Gap of a frustration-free condensate with 3 modes

N bosons with annihilators a, b, c have the Hamiltonian H/N, where H = 2B₁†B₁ + B₂†B₂ + 3B₃†B₃ and
B₁ = a² − b²
B₂ = a² − c²
B₃ = b² − c²
Bound the least nonzero level Δ as N → ∞.

All bounds are rounded outwards (lower ones down, upper ones up). The percentage width comes from the printed bounds.

H is a sum of positive terms hᵢⱼ, one for each pair of particles. On monomials in the creation operators it acts by differentiation, and is an integer matrix. Two particles: H = [[6,−4,−2], [−4,10,−6], [−2,−6,8]] on a²,b²,c²; and H = 0 on any other pair. So a pair term has norm at most 15.465.

Upper bounds. A condensate φ on which every B vanishes has zero energy. Move one boson to an eigenvector of the weighted sum of ∇B∇Bᵀ/|φ|². That state is an eigenstate of H/N up to an error of order 1/√N, so each nonzero eigenvalue x is at least Δ. For example, by amplitudes a:b:c,
1:1:1 has [[12,−8,−4], [−8,20,−12], [−4,−12,16]]/3, x(3x² − 48x + 176) = 0, so Δ ≤ (24 − 4√3)/3 ≤ 5.6906.

Lower bounds. H² sums products of pair terms that coincide (≥ 0), share one particle (T) or are disjoint (R ≥ 0). If T + tR ≥ κH for n particles and some fixed t, averaging over the n-subsets of N particles gives T + tR(n − 3)/(N − 3) ≥ κH(N − 2)/(n − 2). For large N the left side is at most H², so Δ ≥ κ/(n − 2). For n = 3, κ is the least generalized eigenvalue away from the zero mode. On the classes of connected states on which H acts:
a³,ab²,ac²: H = [[18,−4,−2], [−12,10,−6], [−6,−6,8]], T = [[216,−48,−24], [−144,32,16], [−72,16,8]], κ(κ − 12) = 0, κ = 0
a²b,b³,bc²: H = [[6,−12,−2], [−4,30,−6], [−2,−18,8]], T = [[32,−240,48], [−80,600,−120], [48,−360,72]], κ(κ − 20) = 0, κ = 0
a²c,b²c,c³: H = [[6,−4,−6], [−4,10,−18], [−2,−6,24]], T = [[8,24,−96], [24,72,−288], [−32,−96,384]], κ(κ − 16) = 0, κ = 0
That proves nothing.
For n = 4, t = 1, κ is the least generalized eigenvalue away from the zero mode. On the classes of connected states on which H acts:
a⁴,a²b²,a²c²,b⁴,b²c²,c⁴: H = [[36,−4,−2,0,0,0], [−24,16,−6,−24,−2,0], [−12,−6,14,0,−4,−12], [0,−4,0,60,−6,0], [0,−2,−4,−36,18,−36], [0,0,−2,0,−6,48]], T + R = [[1080,−144,−72,96,16,24], [−864,280,−24,−1440,104,144], [−432,−24,136,288,8,−576], [96,−240,48,3000,−360,216], [96,104,8,−2160,520,−1728], [24,24,−96,216,−288,1920]], 3κ⁵ − 393κ⁴ + 17892κ³ − 326676κ² + 1997952κ − 3748096 = 0, κ = 3.672
a³b,ab³,abc²: H = [[18,−12,−2], [−12,30,−6], [−6,−18,8]], T + R = [[312,−384,24], [−384,696,−104], [72,−312,80]], κ² − 32κ + 176 = 0, κ = 16 − 4√5
a³c,ab²c,ac³: H = [[18,−4,−6], [−12,10,−18], [−6,−6,24]], T + R = [[240,−24,−168], [−72,104,−240], [−168,−80,408]], κ² − 28κ + 176 = 0, κ = 14 − 2√5
a²bc,b³c,bc³: H = [[6,−12,−6], [−4,30,−18], [−2,−18,24]], T + R = [[40,−168,48], [−56,816,−648], [16,−648,600]], κ² − 36κ + 176 = 0, κ = 18 − 2√37
So Δ ≥ 1.83.

Lower bounds on Δ as n grows. Knabe's version uses only the n-particle gap ε and the pair term's norm, and the other columns are κ/(n − 2):
n | largest matrix | gap ε of H ≥ | Knabe (ε − 15.465)/(n − 2) | t = 0 | t = 1 | t = 100 | seconds
3 | 3 | 8.733 | none | none | none | none | 0.01
4 | 6 | 12.96 | none | none | 1.83 | 2.91 | 0.03
5 | 6 | 18.25 | 0.928 | 1.48 | 3.06 | 4.89 | 0.03
7 | 10 | 30.11 | 2.929 | 2.30 | 4.24 | 5.590 | 0.04
10 | 21 | 48.64 | 4.14 | 2.56 | 4.98 | 5.678 | 0.05
15 | 36 | 77.61 | 4.78 | 2.70 | 5.30 | 5.6855 | 0.06
25 | 91 | 134.6 | 5.17 | 2.80 | 5.48 | 5.6878 | 0.1

So 5.6878 ≤ Δ ≤ 5.6906, a width of 0.049% of the upper bound. A worst state (uncertified) at n = 25, t = 100 has mean composition 35:32:33%, against 33:33:33% (100% in all before rounding) for the best condensate above.